Heat-bath dynamics of the paths of a 3-state Markov chain

A doubly infinite sequence of the letters a, b, c is a stationary Markov chain, whose transition matrix is [[3,1,1], [1,2,2], [0,5,0]]/5. At rate 1 each site is redrawn given all the others. Bound the generator's gap Δ in equilibrium.

All bounds are rounded outwards (lower ones down, upper ones up). The percentage width comes from the printed bounds, as does the percentage after “at least”, which is rounded down.

Minus the generator is H = Σhᵢ, with projectors hᵢ = 1 − (conditional average over site i). In each context, with a dot for that site, the odds of a:b:c are
9:1:0 in a·a
3:2:5 in a·b
3:2:0 in a·c b·a
1:4:10 in b·b
1:4:0 in b·c
Elsewhere its value is forced.
The moves connect all fillings of 2 or more sites, so only constants are invariant.

Path coupling gives Δ ≥ κ if a one-site difference between two copies always heals faster, by κ, than it spreads. The same update rule extends to forbidden configurations, so the copies may pass through those. The difference heals at rate 1, and spreads at the total variation by which it shifts a neighbour's law. When the site beyond is a, b, c, that is:
difference | left | right | worst total
a/b | 3/5, 2/3, 0 | 3/10, 7/30, 2/5 | 16/15
a/c | 3/10, 2/5, 0 | 9/10, 4/5, 3/5 | 13/10
b/c | 1/2, 2/3, 0 | 3/5, 11/15, 1/5 | 7/5
So κ = 1 − 7/5 = −2/5, which fails.

H² is H plus anticommutators, and only nearby ones can be negative. They obey {hᵢ,hⱼ} ≥ −c(hᵢ + hⱼ), with c the largest canonical correlation below 1 between the two sites, given the rest. The leading cases, one for each nonzero value:
context | joint weights | c²
a··a | [[27,3,0], [3,2,0], [0,5,0]] | 12/25
a··b | [[9,6,15], [1,4,10], [0,10,0]] | 600x² − 274x + 15 = 0, x = 0.393
a··c | [[9,6,0], [1,4,0], [0,10,0]] | 17/50
b··a | [[9,1,0], [6,4,0], [0,10,0]] | 14/25
b··b | [[3,2,5], [2,8,20], [0,20,0]] | 225x² − 133x + 10 = 0, x = 0.503
b··c | [[3,2,0], [2,8,0], [0,20,0]] | 26/75
So c ≤ 0.749: H² ≥ (1 − 2c)H has coefficient −0.498 and fails.

The transfer matrix on a, b, c is [[3,1,1], [1,2,2], [0,5,0]]/5. From (x − 1)(5x² − 1) = 0 its top eigenvalue is 1, with left vector (1, 2, 1) and right (1, 1, 1). So P(aa) = 3/20, P(ab) = 1/20, P(ac) = 1/20, P(ba) = 1/10, P(bb) = 1/5, P(bc) = 1/5, P(cb) = 1/4.

Upper bounds. A test function Σₓe^(ikx)uₓ gives Δ ≤ f/S, its Dirichlet form over its variance, per site. Below, [w] is 1 where the string w occurs and 0 elsewhere. For u = [b] − [c] at k = π, f sums probability × rate × |change|² over one direction of each move that contributes: a(b→a)a 1/100 × 9/10 × 1; a(b→a)b 1/50 × 3/10 × 1; a(b→a)c 1/50 × 3/5 × 1; a(c→a) 1/20 × 3/10 × 1; a(c→b) 1/20 × 1/5 × 4; b(b→a)a 1/25 × 3/5 × 1; b(b→a)b 2/25 × 1/15 × 1; b(b→a)c 2/25 × 1/5 × 1; b(c→a) 1/5 × 1/15 × 1; b(c→b) 1/5 × 4/15 × 4. S is the Fourier sum of the covariances at all distances. The best few distinct bounds from each length of string, with k the best multiple of π/2 or π/3 for each u:
u | mean | covariance at distance 0, 1, … | k | S | f | Δ ≤
[a] | 1/4 | 3/16, 7/80, 3/80 | 0 | 1/2 | 151/1500 | 151/750
[c] | 1/4 | 3/16, −1/16, 3/80 | π | 7/16 | 11/120 | 22/105
[a] − [c] | 0 | 1/2, 1/10, 1/10 | 0 | 1 | 249/1000 | 0.249
[b] − [c] | 1/4 | 11/16, −5/16, 11/80 | π | 29/16 | 177/500 | 0.196
[aa] | 3/20 | 51/400, 27/400, 63/2000 | 0 | 3/8 | 93/1000 | 31/125
[cb] | 1/4 | 3/16, −1/16, 3/80 | π | 7/16 | 11/120 | 22/105
[aaa] | 9/100 | 819/10000, 459/10000, 243/10000 | 0 | 657/2500 | 513/6250 | 114/365
[bcb] | 1/5 | 4/25, −1/25, 1/25 | π | 9/25 | 71/750 | 71/270
Optimizing u on 2, 3, 4, 5, 6 sites (4, 10, 24, 58, 140 parameters, 0.2 s) gives Δ ≤ 0.188, 0.1716, 0.17129, 0.17122, 0.17120 at k = π.

Lower bounds. Let εₘ be the least nonzero level of m consecutive terms with the worst fixed boundary. Terms more than 1 apart commute, so their products are ≥ 0, and ‖h‖ ≤ 1. Squaring the block and adding its translates, as Knabe did, then gives Δ ≥ (mεₘ − 1)/(m − 1). Gosset and Mozgunov's weights j(m + 1 − j) on the terms give (28/27)(ε₆ − 3/28) at m = 6. A semidefinite program also finds a γ for which H² − γH splits into positive m-term pieces and positive distant products, so Δ ≥ γ.
m | largest matrix | εₘ ≥ | that boundary | Knabe | Gosset–Mozgunov | unknowns in the program | γ | seconds
2 | 7 | 0.2516 | b…a | none | none | 10 | fails (≈ −0.14) | 0.03
3 | 17 | 0.2439 | b…a | none | none | 87 | 0.134 | 0.07
4 | 41 | 0.2050 | b…a | none | 1/168 | 577 | 0.1684 | 0.3
5 | 99 | 0.1987 | a…a | none | 0.0610 | 3532 | 0.17033 | 12
6 | 239 | 0.1890 | a…a | 0.0268 | 0.0848 | – | not run | 0.1

So 0.17033 ≤ Δ ≤ 0.17120, a width of 0.51% of the upper bound. The level ε₆ exceeds Δ by at least 10%.